Ground state of 20 particles with the Coulomb repulsion 1/r in a 2D harmonic trap

20 identical classical particles move in 2 dimensions, each with the energy U = ρ²/2 at distance ρ from the centre. Each of the 190 pairs adds v = 1/r, with r the straight-line distance. Enclose the lowest energy E₀ over all configurations.

Bounds, including the cost of any other n, are rounded outwards (lower ones down, upper ones up). Gaps come from the printed bounds.

The tangent in r² at r = 2.72 gives v ≥ 0.55147 − 0.024847r² (rounded outwards). As Σ_pairs r² ≤ 20 Σρ², each particle is left with U − 0.49694ρ² ≥ 0, and E₀ ≥ 104.7. A regular 20-gon at ρ = 2.15 has the distances 0.673, 1.329, 1.952, 2.527, 3.041, 3.479, 3.831, 4.09, 4.247, 4.3. Unrounded, they give v = 1.487, 0.7526, 0.5123, 0.3957, 0.3289, 0.2875, 0.2610, 0.2445, 0.2355, 0.2326, with U = 2.31125, so E₀ ≤ 138.7.

The best of 600 numerical descents (one mirror line), with its particles grouped by ρ, and with distances and energies from the unrounded positions:
particles | ρ | azimuths φ (°) | nearest r | ΣU | Σv within
1 | 2×10⁻⁶ | – | 1.279 | 2×10⁻¹² | 0
7 | 1.28 to 1.29 | 26 77 128 180 232 283 334 | 1.11 to 1.12 | 5.7599 | 12.5764
12 | 2.41 to 2.51 | 0 30 60 90 120 150 180 210 240 270 300 330 | 1.22 to 1.28 | 36.3042 | 24.3076
Pairs between rows add 5.4567 (1 with 2), 4.8797 (1 with 3), 36.9079 (2 with 3). The total, verified and rounded up, gives E₀ ≤ 126.193.

Let K(x, x′) = Σ_m K_m(ρ, ρ′) cos m(φ − φ′). If each K_m is a positive semidefinite form in a few functions of ρ, then Σ_ij K, with i = j included, is a sum of squares. Subtracting it and sharing the one-body terms among the pairs gives E₀ ≥ 190 min [v − 2K(x, x′) + W(x) + W(x′)] with W = [U − K(x, x)]/19. With functions adapted to the trial configuration above, a semidefinite program picks K at sampled positions, and the minimum is then bounded rigorously on small cells, and far out by the growth of U. Its dual, the relaxed optimum, is a pair distribution that no configuration need have. The table gives its (uncertified) particle count and mean ρ in zones cut midway between the rows above. Gaps are relative to 20a|v′(a)| = 16.3, with a = 1.23 the median nearest distance.
functions for m = 0, 1, … | relaxed optimum | lower bound | gap | seconds
3 2 1 1 1 | 0.62 at 0.25, 12.3 at 1.48, 7.08 at 2.49 | 119.04 | 44% | 5.9
4 3 2 2 1 1 1 | 1.85 at 0.32, 2.38 at 1.1, 15.77 at 2.17 | 123.63 | 16% | 4.4
6 4 4 3 3 2 2 1 1 1 | 0.96 at 0.15, 7.24 at 1.29, 11.8 at 2.45 | 125.875 | 2.0% | 5.9
7 6 5 5 4 4 4 3 3 2 2 2 1 1 1 | 1.19 at 0.21, 6.89 at 1.3, 11.92 at 2.46 | 126.141 | 0.32% | 11
10 8 8 7 7 6 6 5 5 4 4 4 3 3 2 2 2 2 1 1 1 | 1 at 0.01, 6.97 at 1.28, 12.03 at 2.46 | 126.170 | 0.14% | 30

A harmonic costs nothing on a thin ring where its own sum vanishes. On the trial's largest row, the unrounded angles give Σ_ij cos m(φ − φ′) = 0, 0.0001, 1×10⁻⁷, 1×10⁻⁸, 0.02, 0, 0.04, 2×10⁻⁸, 9×10⁻⁸, 0.003, 2×10⁻⁸, 143.76, 2×10⁻⁸, 0.01 for m = 1 to 14. Most of the best kernel's gap of 0.023 is lost in passing from sampled positions to whole cells.

The number n of particles with ρ < 0.625 is 1 in the trial and 1 in the best kernel's relaxed optimum. Once n is fixed, pairs with two, one or no particles there can have separate minima. For n = 1 a new kernel gives 19 × 0.663992 + 171 × 0.664067 ≥ 126.171. One more kernel is made for n = 0 and one for n = 2 to 20 together (62 s in all), and each n takes the best bound from any kernel, the earlier ones included:
n | E, at least
0 | 126.284
1 | 126.171
2 | 126.238
3 | 126.332
4 to 20 | 126.437
Every ground state thus has n = 1, and any other n costs at least 0.045 more. In all, 126.171 ≤ E₀ ≤ 126.193, a gap of 0.13% against the tangent's 132%.